A Delsarte–Yudin test of the axes through an eigenspace embedding of the M22 graph as a ground state of exp(−2r²) on ℝP²⁰

N = 77 undirected axes in ℝ²¹ act as classical particles. Two at an angle θ have the distance r = sin θ. The energy E sums exp(−2r²) over all 2926 pairs, and E₀ is its minimum. The candidate is the axes through the vertices of the M22 graph, which is distance-regular with intersection array {16, 15; 1, 4}, projected on the eigenspace −6 of its adjacency matrix and normalized.

Bounds are rounded outwards (lower ones down, upper ones up). Unlike other decimals, differences from a bound (also as percentages) use its printed value.

A vertex has 16, 60 others at graph distances 1, 2. The eigenvalue equation for the inner products t_i at distance i reads 16t₁ = −6, 1 + 15t₂ = −6t₁, so they are −3/8, 1/12. Their squares sum to 11/3 over all vertices, which confirms the dimension 77/(11/3) = 21. For axes these inner products are squared.

With t = cos²θ, a pair has f(t) = exp(2t − 2). The zonal polynomials of ℝP²⁰ are P₁ = (21t − 1)/20, P₂ = (575t² − 138t + 3)/440, P₃ = (1305t³ − 675t² + 75t − 1)/704, … Decimals are calculated from unrounded values, and then rounded.
t | partners n | f | P₁ | P₂ | P₃
1/144 | 60 | 0.137228 | −41/960 | 3901/829440 | −0.00072625
9/64 | 16 | 0.17929 | 25/256 | −375/32768 | −0.00024492
So E/N = ½ Σ n f = 5.55116. The candidate's structure factors S_k = 1 + Σ n P_k are S₁ = 0, S₂ = 60775/55296, S₃ = 0.95251, so it's a 1-design. Any configuration's S_k are sums of squares, and for h = Σ c_k P_k,
2E/N = 77c₀ − h(1) + Σ n (f − h) + Σ_(k≥1) c_k S_k.
A bound needs h ≤ f and c₁, c₂, … ≥ 0.

Interpolating f at its own 1/144, 1/144, 9/64, 9/64 gives Newton coefficients 0.137228, 0.274456, 0.300642, 0.209515, and h = 0.150152 + 0.332431 P₁ + 0.288211 P₂ + 0.113025 P₃. It proves E₀/N ≥ 5.3389, and misses the candidate by (c₂S₂ + c₃S₃)/2 ≈ 0.212.

With S₁ = 0 the 76 partners have the mean t = 2/57, so Jensen's inequality suggests a tangent there. At t = 2/57, f = 0.145174 and f′ = 0.290347, so the tangent is h = 0.148812 + 0.276521 P₁. The slack f − h = (t − 2/57)² f⁽²⁾(ξ)/2 is nonnegative, like every derivative of f. Hence E₀/N ≥ (77c₀ − h(1))/2 ≈ (77 × 0.148812 − 0.425333)/2, and
5.5165 ≤ E₀/N ≤ 5.5512.

These bounds differ by 0.0347, which is 22% of the 0.155 saved over random positions. Of the slack, 19.6% comes from t = 1/144 and 80.4% from t = 9/64. The candidate is not a ground state: numerical descent reaches a verified E/N ≤ 5.5189, which is below the candidate's E/N by 0.0323, or 93% of the gap. So 5.5165 ≤ E₀/N ≤ 5.5189.